The best shape of cluster for the spinless t–V model on the orthogonal-dimer chain at n = 1/2

Spinless fermions move on an infinite one-dimensional lattice with sites A, B, C and D in each cell. Each cell's bonds, with the far end's cell offset in brackets, are of three types:
  α (sides): A–B, A–C, B–D, C–D, with t = 1
  β (dimers): B–C, with t = 1.5
  γ (dimers): D–A(1), with t = 1.5
Each site has three bonds.

  H = Σ_bonds [−t T_ij + V q_i q_j],

with T_ij = c†_i c_j + h.c. and q_i = n_i − ½. Here V = 2. There are n = 1/2 fermions per site, or 2 per cell, and e is the ground-state energy per site.

Which of these clusters of six sites gives the highest lower bound on e? Sites are named by position, so B1 is site B of cell 1.
  (a) A0 B0 D0 A1 B1 C1
  (b) A0 B0 C0 D0 A1 B1
  (c) D0 A1 B1 C1 D1 A2
  (d) B0 C0 D0 A1 B1 C1

Bounds are rounded outwards (lower ones down, upper ones up). Gaps come from the printed numbers.

Averaging a ground state over the lattice's symmetries keeps its energy and gives equivalent terms equal means. The equivalent sites are A ~ D and B ~ C. So if a cluster operator h has the same total coefficient, for each type of term, as one cell of H − μ Σ q_i, then 4e = ⟨h⟩, which is at least the lowest level λ of h over all sectors of particle number. Each bound has its own best μ, and a cluster's means refer to a mixture of the lowest states of h with the right density. A cell has four α bonds, one β bond and one γ bond, so with the sites numbered as listed, equal weights are:
cluster | bonds | shape | weight of a bond (α, β, γ) | of a site (A, B)
(a) | α 12 23 45 46, β 56, γ 34 | triangle, three dangling sites | 1, 1, 1 | 2/3, 2/3
(b) | α 12 13 24 34 56, β 23, γ 45 | two triangles, two dangling sites | 4/5, 1, 1 | 2/3, 2/3
(c) | α 23 24 35 45, β 34, γ 12 56 | two triangles, two dangling sites | 1, 1, 1/2 | 1/2, 1
(d) | α 13 23 45 46, β 12 56, γ 34 | two triangles | 1, 1/2, 1 | 1, 1/2

Upper bounds come from trial states. Uncorrelated sites, filled at random, have energy 0. A Hartree–Fock state with about equal densities on equivalent sites gives e ≤ −1.1166. A matrix-product state of bond dimension 16 gives e ≤ −1.1204. A gap is the distance from a lower bound to −1.1204, relative to the energy 1.1204 gained over the uncorrelated sites.

Each bound is at its best μ. N lists the particle numbers in one optimal mixture, with uncertified probabilities.
cluster | equal weights | optimized weights | gap | N | seconds
(a) | −1.4936 | −1.2173 | 8.6% | 2 (0.19), 3 (0.62), 4 (0.19) | 0.1
(b) | −1.2789 | −1.1539 | 3.0% | 2 (0.07), 3 (0.86), 4 (0.07) | 0.1
(c) | −1.1614 | −1.1500 | 2.6% | 3 (0.92), 4 (0.08) | <0.1
(d) | −1.1604 | −1.1604 | 3.6% | 2 (0.15), 3 (0.85) | <0.1

Cluster (c) is best after optimization, while with equal weights (d) is best. Here a cluster with more bonds always gives the better optimized bound. Reweighting helps (a) most, by 0.2763.

The weights of (a), at μ = 1.63, round to
  h = −0.72 T_23 − 3.28(T_45 + T_46)/2 − 1.5 T_56 − 1.5 T_34 − 0.16 q_2 q_3 + 8.16(q_4 q_5 + q_4 q_6)/2 + 2 q_5 q_6 + 2 q_3 q_4 − 0.92 q_3 − 2.34 q_4 − 0.02 q_2 − 3.24(q_5 + q_6)/2.
With 0, 1, 2, … fermions the lowest levels are about 6.26, −3.13, −4.868, −4.871, −4.871, −4.71, −0.26. The proved minimum gives e ≥ −4.8714/4 ≥ −1.2179. A separate certificate, not shown, has less rounded coefficients, and its own minimum over all particle numbers gives −1.2173.

The weights of (b), at μ = 1.55, round to
  h = −1.87(T_12 + T_13)/2 − 2.13(T_24 + T_34)/2 − 1.5 T_23 − 1.5 T_45 + 0.94(q_1 q_2 + q_1 q_3)/2 + 7.06(q_2 q_4 + q_3 q_4)/2 + 2 q_2 q_3 + 2 q_4 q_5 − 0.38 q_1 − 1.6 q_4 − 1.12 q_5 − 3.1(q_2 + q_3)/2.
The levels are about 6.10, −1.82, −4.613, −4.618, −4.618, −4.18, −0.10. The proved minimum gives e ≥ −4.6180/4 = −1.1545. A separate certificate with less rounded coefficients gives −1.1539.

For (c), at μ = 1.62, h is the sum over rows of the coefficient times the average of the operators.
operators | equal share | mean at equal shares (uncertified) | optimized coefficient, rounded
q_i on A and D, total −3.24:
  q_1, q_6 | 1/2 | 0.14 | −1.16
  q_2, q_5 | 1/2 | −0.06 | −2.08
The terms that leave no choice add −4(T_23 + T_24 + T_35 + T_45)/4 − 1.5 T_34 − 1.5(T_12 + T_56)/2 + 8(q_2 q_3 + q_2 q_4 + q_3 q_5 + q_4 q_5)/4 + 2 q_3 q_4 + 2(q_1 q_2 + q_5 q_6)/2 − 3.24(q_3 + q_4)/2.
The levels are about 6.24, −0.99, −3.56, −4.600, −4.595, −3.19, −0.24. The proved minimum gives e ≥ −4.6003/4 ≥ −1.1501. A separate certificate with less rounded coefficients gives −1.1500. Equal weights let ⟨q_1⟩ exceed ⟨q_2⟩ by 0.20, and the optimum brings both to about 0.04.

The gap 0.0296 of (c) splits among the terms of H by the difference of their uncertified means:
term | coefficient per site | mean in the bound | in the best trial state | part of the gap
T_ij on α bonds | −1 | 0.29160 | 0.22814 | 0.063
T_ij on β bonds | −0.375 | 0.75926 | 0.89086 | −0.049
T_ij on γ bonds | −0.375 | 0.85198 | 0.87025 | −0.007
q_i q_j on α bonds | 2 | −0.04194 | −0.01955 | 0.045
q_i q_j on β bonds | 0.5 | −0.14307 | −0.19543 | −0.026
q_i q_j on γ bonds | 0.5 | −0.19745 | −0.19007 | 0.004

Two shapes can share H, each adding its own λ. Pairing (c) with (d) gives −1.1417, and pairing it with (a) or (b) gains nothing at this precision.

Result: −1.1417 ≤ e ≤ −1.1204, a gap of 1.9%. The lower bound comes from pairing (c) with (d), by a separate certificate that is not shown.

With V set to zero, the optimized bounds become (a) −0.9769, (b) −0.9229, (c) −0.9134 and (d) −0.9331, so the lead is unchanged.